Deep tunnelling of CD₃ in 2-acetylfuran

The CD₃ group of 2-acetylfuran (SMILES CC(=O)c1ccco1), with the dihedral O–C–C–O near 180°, turns about its C–C bond. In cm⁻¹, on 2π-periodic functions,

H = −2.69 d²/dφ² + V, V = 278(1 − cos 3φ)/2 − 13(1 − cos 6φ)/2.

V was fitted to MP2/def2-TZVP energies along a relaxed scan, and F = 2.69 comes from the reduced moment of inertia; the rounded numbers define H.

The ground state, of energy E₀, has period 2π/3. The lowest level whose state gains a phase exp(2πi/3) over that angle lies higher by δ. Bound δ without subtracting two energies. All claims are about this model, not about experiment.

Bounds on E₀, δ and the integrals M and R are rounded outwards (lower ones down, upper ones up), but the tabulated q± and ψ± to the nearest. Ratios, percentages and bounds on δ come from the printed numbers.

Put θ = 3φ, let ψ be the ground state, and write M = ∫ψ² dθ and R = ∫ψ⁻² dθ over one period. Write the other state as fψ, with f(θ + 2π) = exp(2πi/3)f(θ). Then δ = min 24.21∫ψ²|f′|²/∫ψ²|f|². Over any period f changes by √3|f|, so by Cauchy–Schwarz 3|f|² ≤ R∫ψ²|f′|², and δ ≥ 72.63/(MR). Since 4·13 < 278, V rises all the way from θ = 0 to π, and ψ falls. Now try f = 1 + (exp(2πi/3) − 1)t, with t(θ) = R⁻¹∫₀^θ ψ⁻². It has |f|² = 1 − 3t(1 − t), and ψ²t ≤ θ/R up to π, so ∫ψ²|f|² ≥ M − 3π²/R and δ ≤ 72.63/(MR − 3π²).

A rough E₀ is enough. With c = cos θ, exp(1.43c) has local energy 76.49297 − 104.3797c + 62.50703c² ≥ 32.9, which is Barta's lower bound. The state cos^6(θ/2) has ⟨c⟩ = 6/7 and energy 24.21·6²/44 + 278/14 − 13·13/(7·8) ≈ 19.81 + 19.86 − 3.02. So 32.9 ≤ E₀ ≤ 36.7.

Start at the barrier top with ψ = 1, ψ′ = 0, and follow ψ″ = qψ, q = (V − E₀)/24.21, into the well. By Sturm's comparison a larger q makes ψ larger. On 4 steps of 45°, use q₊ = (max V − 32.9)/24.21 or q₋ = (min V − 36.7)/24.21, with values of ψ± at each step's end:

θ | V | q₋ | q₊ | ψ₋ | ψ₊
180° to 135° | 278.0 to 230.8 | 8.017 | 10.12 | 4.68 | 6.13
135° to 90° | 230.8 to 126.0 | 3.689 | 8.174 | 25.6 | 60.7
90° to 45° | 126.0 to 34.2 | −0.1028 | 3.846 | 63.6 | 345
45° to 0° | 34.2 to 0.0 | −1.516 | 0.05420 | held | 894

The first entries are cosh(2.831π/4) and cosh(3.182π/4). ψ₋ is held constant from the step on which it would turn down, since the true ψ keeps rising. Integrating exactly, M ≤ 2∫ψ₊² ≤ 697000 and R ≤ 2∫ψ₋⁻² ≤ 0.711, which already proves δ ≥ 0.000146 cm⁻¹. The table refines the steps, and its starred rows use 36.314 ≤ E₀ ≤ 36.315, from 9 plane waves and a Schur complement.

steps | M | R | δ | upper/lower | time
4 | [10000, 697000] | [0.629, 0.711] | [0.000146, 0.0117] | 80 | 1 ms
20 | [67600, 180000] | [0.632, 0.644] | [0.000626, 0.00171] | 2.7 | 3 ms
100 | [93400, 133000] | [0.6336, 0.6400] | [0.000853, 0.00123] | 1.44 | 8 ms
500 | [99500, 125000] | [0.6340, 0.6395] | [0.000908, 0.00116] | 1.28 | 40 ms
2500 | [100000, 123000] | [0.6341, 0.6394] | [0.000923, 0.00115] | 1.25 | 200 ms
2500* | [102820, 103480] | [0.638744, 0.638792] | [0.0010987, 0.0011064] | 1.0070 | 200 ms
20000* | [103105, 103192] | [0.6387643, 0.6387715] | [0.0011018, 0.0011033] | 1.0014 | 1.4 s

At 2500 steps the rough E₀ accounts for 97% of ln(upper/lower). In the end E₀ is known to 0.001 cm⁻¹ and δ to 1.5×10⁻⁶, or 0.14% of itself; subtraction would need both levels to 8 digits (uncertified, it gives 0.0011024). Half a tunnelling period of the CD₃ group in 2-acetylfuran is about 1.5×10⁻⁸ s. Mathieu's deep-well formula 145.26·√(2/π)·s^(3/4)·exp(−4√s), with s = 278/24.21 ≈ 11.4829 and the term −13(1 − cos 6φ)/2 ignored, gives 0.000939, or 0.852 times the lower bound.

Gaps and ratios use the printed bounds unless stated. Intermediate decimals and uncertified values are each rounded from full precision. The final bounds are the row with 20000 steps, and the worked staircase is the first row.